Densest packings on the hcp lattice that avoid given separations

The infinite hcp lattice consists of the integer points (x, y, z) with x − y ≡ 0 mod 3 for even z and x − y ≡ 1 mod 3 for odd z, with metric R² = x² + xy + y² + 2z². Each site has an occupation n = 0 or 1. Pairs fall into symmetry classes, and no two particles may form a pair of an excluded class.

class | R² | example | pairs per site
1 | 3 | (0,0,0) to (1,1,0), Δz = 0 | 3
2 | 6 | (0,0,0) to (0,2,1) | 3
3 | 8 | (0,0,0) to (0,0,2) | 1
4′ | 9 | (0,0,0) to (3,0,0), Δz = 0 | 3
5 | 11 | (0,0,0) to (1,1,2) | 6

Bound the greatest density θ of this hard-core gas, over all configurations, when the excluded classes are {1, 3}, {1, 2, 3, 4′} or {1, 2, 3, 4′, 5}.

An inequality that holds in every state of a small cluster can be averaged over all the cluster's symmetry images. That makes it a linear constraint on θ = ⟨n⟩ in any configuration, periodic or not. Below, a, b, c, … are the values on a cluster's sites, in order, and brackets give the classes of their pairs.

Excluding {1, 3}.
On the pair a (0,0,0), b (1,1,0) [excluded], ⟨(1−a)(1−b)⟩ = 1 − 2θ ≥ 0. Hence θ ≤ 1/2.
On the equilateral triangle a (0,0,0), b (1,1,0), c (−1,2,0) [all pairs excluded], only one particle fits, so 1 − 3θ ≥ 0. Hence θ ≤ 1/3.
With particles only where x + y − z ≡ 0 mod 3 (6-site cell, space group C2/c), θ = 1/3 is attained.

Excluding {1, 2, 3, 4′}.
On the rhombus a (2,−1,0), b (0,0,0), c (3,0,0), d (1,1,0) [all pairs excluded], only one particle fits, so 1 − 4θ ≥ 0. Hence θ ≤ 1/4.
With particles only at (0,0,0), (1,0,1), with periods (1,1,2), (1,1,−2), (−2,4,0) (8-site cell, space group C2/c), θ = 1/4 is attained.

Excluding {1, 2, 3, 4′, 5}.
On a (2,−1,0), b (0,0,0), c (3,0,0), d (1,1,0), e (−1,2,0), f (2,2,0), g (0,3,0), k (0,0,2), l (1,1,2), m (−1,2,2), o (2,2,2), p (0,3,2), add these lines, whose means follow the arrows:
  −(b + d + e + f + g + l + m + p) → −8θ
  bf − ko → 0, in a further class 6, with R² = 12
  bp + fm − (ao + ck) → 0, in a further class 8, with R² = 17
Over 29 allowed states the least sum is −1, so 1 − 8θ ≥ 0. Hence θ ≤ 1/8.
With particles only at (0,0,0), (2,1,3), with periods (2,2,0), (−2,4,0), (0,0,4) (16-site cell, space group C2/m), θ = 1/8 is attained.

excluded classes | sites in the largest cluster that the bound uses | upper bound | packing's density | gap relative to that density
{1, 3} | 3 | 1/3 | 1/3 | 0
{1, 2, 3, 4′} | 4 | 1/4 | 1/4 | 0
{1, 2, 3, 4′, 5} | 12 | 1/8 | 1/8 | 0